A particle in a wavy disc with the harmonics 1, 4 and 6

A hard wall follows (0.6ρ cos t, ρ sin t), with ρ = 1 + 0.15 cos t + 0.1 cos 4t + 0.02 cos 6t. Bound the lowest eigenvalue λ of the continuum −∇² inside.

Bounds, including those on the sums u and v, are rounded outwards (lower ones down, upper ones up). Percentages come from the printed bounds.

The area is 0.60987π, so Faber–Krahn gives λ ≥ 9.482. In polar coordinates, these two sums solve −∇²ψ = k²ψ exactly, for k = 3.23 and 3.39:

u = J₀(3.23r) + 0.4 J₁(3.23r) cos θ − 0.42 J₂(3.23r) cos 2θ − 0.31 J₃(3.23r) cos 3θ + 2 J₄(3.23r) cos 4θ − 1.7 J₅(3.23r) cos 5θ + 4.5 J₆(3.23r) cos 6θ
v = J₀(3.39r) + 0.41 J₁(3.39r) cos θ − 0.34 J₂(3.39r) cos 2θ − 0.34 J₃(3.39r) cos 3θ + 1.6 J₄(3.39r) cos 4θ − 1.3 J₅(3.39r) cos 5θ + 4.4 J₆(3.39r) cos 6θ

Along the part of the wall that symmetry doesn't repeat, with each term rounded to four decimals and left out if that gives zero:

t | r, θ | u on the wall | v on the wall
0° | 0.762, 0.0° | −0.0289 + 0.2026 − 0.1850 − 0.0649 + 0.1400 − 0.0309 + 0.0174 = 0.0503 | −0.0888 + 0.1949 − 0.1554 − 0.0789 + 0.1316 − 0.0293 + 0.0223 = −0.0036
15° | 0.758, 24.1° | −0.0231 + 0.1859 − 0.1230 − 0.0196 − 0.0150 + 0.0153 − 0.0138 = 0.0067 | −0.0831 + 0.1792 − 0.1034 − 0.0239 − 0.0141 + 0.0145 − 0.0176 = −0.0484
30° | 0.764, 43.9° | −0.0327 + 0.1455 − 0.0071 + 0.0435 − 0.1411 + 0.0242 − 0.0020 = 0.0303 | −0.0926 + 0.1398 − 0.0060 + 0.0528 − 0.1325 + 0.0229 − 0.0026 = −0.0182
45° | 0.830, 59.0° | −0.1334 + 0.0921 + 0.0924 + 0.0775 − 0.1033 − 0.0192 + 0.0277 = 0.0338 | −0.1901 + 0.0856 + 0.0766 + 0.0934 − 0.0964 − 0.0181 + 0.0353 = −0.0137
60° | 0.958, 70.9° | −0.2901 + 0.0397 + 0.1605 + 0.0849 + 0.0679 − 0.0828 + 0.0252 = 0.0053 | −0.3320 + 0.0325 + 0.1286 + 0.1003 + 0.0625 − 0.0772 + 0.0317 = −0.0536
75° | 1.065, 80.9° | −0.3712 + 0.0103 + 0.1857 + 0.0541 + 0.3139 − 0.0915 − 0.0605 = 0.0408 | −0.3928 + 0.0059 + 0.1431 + 0.0626 + 0.2848 − 0.0844 − 0.0755 = −0.0563
90° | 1.080, 90.0° | −0.3785 + 0.1932 + 0.4053 − 0.1125 = 0.1075 | −0.3968 + 0.1479 + 0.3668 − 0.1403 = −0.0224
105° | 0.989, 99.1° | −0.3190 − 0.0167 + 0.1929 − 0.0488 + 0.2556 + 0.0680 − 0.0412 = 0.0908 | −0.3555 − 0.0129 + 0.1530 − 0.0574 + 0.2343 + 0.0632 − 0.0518 = −0.0271
120° | 0.820, 109.1° | −0.1198 − 0.0598 + 0.1533 − 0.0638 + 0.0419 + 0.0427 + 0.0109 = 0.0054 | −0.1771 − 0.0558 + 0.1272 − 0.0770 + 0.0392 + 0.0403 + 0.0139 = −0.0893
135° | 0.655, 121.0° | 0.1583 − 0.1166 + 0.0747 − 0.0457 − 0.0462 + 0.0066 + 0.0074 = 0.0385 | 0.0996 − 0.1167 + 0.0638 − 0.0563 − 0.0438 + 0.0063 + 0.0095 = −0.0376
150° | 0.577, 136.1° | 0.3030 − 0.1677 − 0.0052 − 0.0223 − 0.0525 − 0.0066 − 0.0004 = 0.0483 | 0.2494 − 0.1711 − 0.0045 − 0.0276 − 0.0501 − 0.0064 − 0.0005 = −0.0108
165° | 0.574, 155.9° | 0.3076 − 0.2125 − 0.0896 + 0.0101 − 0.0057 − 0.0043 − 0.0029 = 0.0027 | 0.2542 − 0.2170 − 0.0774 + 0.0125 − 0.0054 − 0.0041 − 0.0037 = −0.0409
180° | 0.582, 180.0° | 0.2935 − 0.2326 − 0.1366 + 0.0342 + 0.0544 + 0.0090 + 0.0038 = 0.0257 | 0.2395 − 0.2371 − 0.1179 + 0.0424 + 0.0518 + 0.0086 + 0.0049 = −0.0078

A fine grid with a bound on the second derivative proves u ≥ 0.0017 and v ≤ −0.0035 on the whole wall. As v(0) = 1, a nodal domain of v lies inside, so λ ≤ 3.39² = 11.4921. If u were negative somewhere inside, that nodal domain would have the level 3.23², and so by Faber–Krahn an area of at least 0.5543π. For r ≤ 0.25, |Jₘ(x)| ≤ (x/2)ᵐ/m! gives u ≥ J₀(0.8075) − 0.202 > 0. The remaining area 0.54737π is too small. So u is positive, and by Barta λ ≥ 3.23² = 10.4329. Linear programs for the coefficients, which must leave a margin for the gaps in the grid, give:

highest order | lower | upper | gap/upper | time
0 | 4.8 | 17.8 | 73% | 0.2 s
1 | 4.9 | 13.3 | 63% | 0.4 s
2 | 8.7 | 12.7 | 31% | 0.4 s
4 | 10.2 | 11.7 | 13% | 0.5 s
7 | 10.65 | 11.20 | 4.9% | 0.5 s
11 | 10.80 | 11.05 | 2.3% | 0.8 s
17 | 10.83 | 11.01 | 1.6% | 1.6 s

The best lower bound, 10.83, beats Faber–Krahn by 14%.